Band bottom of a hexagonal array of dots and antidots with plane group p3

A particle in the infinite continuum has H = −∇²/(4π²) + V. The cell is spanned by two unit vectors 120° apart. With centres in fractional coordinates, V = 6 in a disc of radius 0.2 centred at (0, 0); V = −6 in discs of radius 0.15 centred at (1/2, 0.45), (0.55, 0.05) and (0.95, 1/2); and V = 0 elsewhere. Bound its least energy E₀.

Bounds are rounded outwards (lower ones down, upper ones up), and each term in a sum's upper bound is rounded up. Percentage widths come from the printed numbers.

The discs fill f = π×0.2²/(√3/2) ≈ 0.1451 and 3×π×0.15²/(√3/2) ≈ 0.24486 of the cell. So ⟨V⟩ ≈ −0.5986, its variance is σ² ≈ 13.68, and −6 ≤ E₀ ≤ −0.59. Wave vectors are listed in the reciprocal basis, so exp(2πi G·r) is periodic for integers G = (h, j), and |G|² = (4/3)[h² + hj + j²]. The ground state is periodic, and every wave but the constant has kinetic energy t = |G|² ≥ 4/3. Temple's bound fails, since 4/3 − 6 doesn't exceed ⟨V⟩. Capping all those t at 4/3 lowers H to 4/3 + V minus 4/3 times the projector on the constant. So E is a lower bound if 4/3 + V − E is positive, with harmonic mean at least 4/3. At E = −5.05 that mean is 1/(0.1451/(4/3 + 11.05) + 0.24486/(4/3 − 0.95) + 0.61004/(4/3 + 5.05)) ≈ 1.340.

The Fourier coefficients are V(G) = Σ V f F S, where F = 2J₁(x)/x at x = 2π|G| × radius, and S is the mean of exp(−2πi G·r) over the centres. Let w sum |V(G)|² over a set of equivalent G, so that by Parseval the w total σ². Off the constant, H ≥ t − 6, so by the Schur complement any E below −14/3 with Σ w/(t − 6 − E) ≤ ⟨V⟩ − E is a lower bound. Try E = −6.24, with F and w calculated from unrounded values:

G | count | t | x | F | S | w | w/(t + 0.24) ≤
(1, 0) | 6 | 4/3 | 1.45, 1.09 | 0.759, 0.859 | 1, −0.333 + 0.206i | 7.4228 | 4.718
(1, 1) | 6 | 4 | 2.51, 1.88 | 0.393, 0.617 | 1, −0.270 + 0.196i | 2.253 | 0.532
(2, 0) | 6 | 16/3 | 2.90, 2.18 | 0.258, 0.514 | 1, 0.873 | 1.130 | 0.203
(1, 2) | 6 | 28/3 | 3.84, 2.88 | −0.002, 0.266 | 1, −0.149 + 0.177i | 0.047866 | 0.005
(2, 1) | 6 | 28/3 | 3.84, 2.88 | −0.002, 0.266 | 1, −0.391 − 0.569i | 0.433 | 0.046
(3, 0) | 6 | 12 | 4.35, 3.26 | −0.087, 0.144 | 1, −0.333 + 0.539i | 0.0783 | 0.007
(2, 2) | 6 | 16 | 5.03, 3.77 | −0.131, 0.013 | 1, 0.642 + 0.075i | 0.0968 | 0.006
(1, 3) | 6 | 52/3 | 5.23, 3.92 | −0.132, −0.019 | 1, −0.224 + 0.484i | 0.0886 | 0.006
(3, 1) | 6 | 52/3 | 5.23, 3.92 | −0.132, −0.019 | 1, 0.018 + 0.150i | 0.0783 | 0.005

The remaining 2.05, or 15% of σ², has t ≥ 64/3 and adds at most 0.096. The total, 5.624, is under ⟨V⟩ − E ≥ 5.641, so E₀ ≥ −6.24, which is worse than −5.05, and even than min V.

Now keep all waves below t = Λ, and write [g] for a function's matrix in them. Schur's bound subtracts ([V²] − [V]²)/(Λ − 6 − E) from [V]. Capping the kinetic energy at Λ replaces [V] by [1/(Λ + V − E)]⁻¹ − Λ + E, since a positive g is at least [1/g]⁻¹. Either way, E is a lower bound if t plus that matrix has no eigenvalue below E.

waves | Λ | Ritz (upper) | Schur | capped | width/(⟨V⟩ − E₀) | time
1 | 4/3 | −0.59 | −6.86 | −5.05 | 166% | 3 ms
7 | 4 | −2.14 | −5.08 | −4.02 | 70% | 4 ms
19 | 28/3 | −3.02 | −3.72 | −3.46 | 16% | 4 ms
73 | 28 | −3.259 | −3.325 | −3.317 | 2.2% | 13 ms
199 | 76 | −3.275 | −3.290 | −3.290 | 0.56% | 0.1 s
595 | 676/3 | −3.2801 | −3.2827 | −3.2827 | 0.097% | 1.8 s

So −3.2827 ≤ E₀ ≤ −3.2801. From 73 waves on, the width falls about as Λ^−1.5. The Ritz state has kinetic energy 1.3, and 0.075% and 77% of its weight in the two sets of discs, which fill 15% and 24%.

Second-order perturbation theory has Σw/t ≈ 5.567 + 0.563 + 0.212 + 0.005 + 0.046 + 0.007 + 0.006 + 0.005 + 0.005, plus at most 0.097. Its energy, in [−7.12, −7.01], is provably too low.

At other strengths:

V scaled by | ⟨V⟩ | capped, one wave | E₀ from 199 waves
−1 | 0.60 | −4.90 | [−3.985, −3.977]
0.25 | −0.15 | −0.76 | [−0.437, −0.435]
1 | −0.60 | −5.05 | [−3.290, −3.275]
4 | −2.39 | −23.01 | [−19.727, −19.639]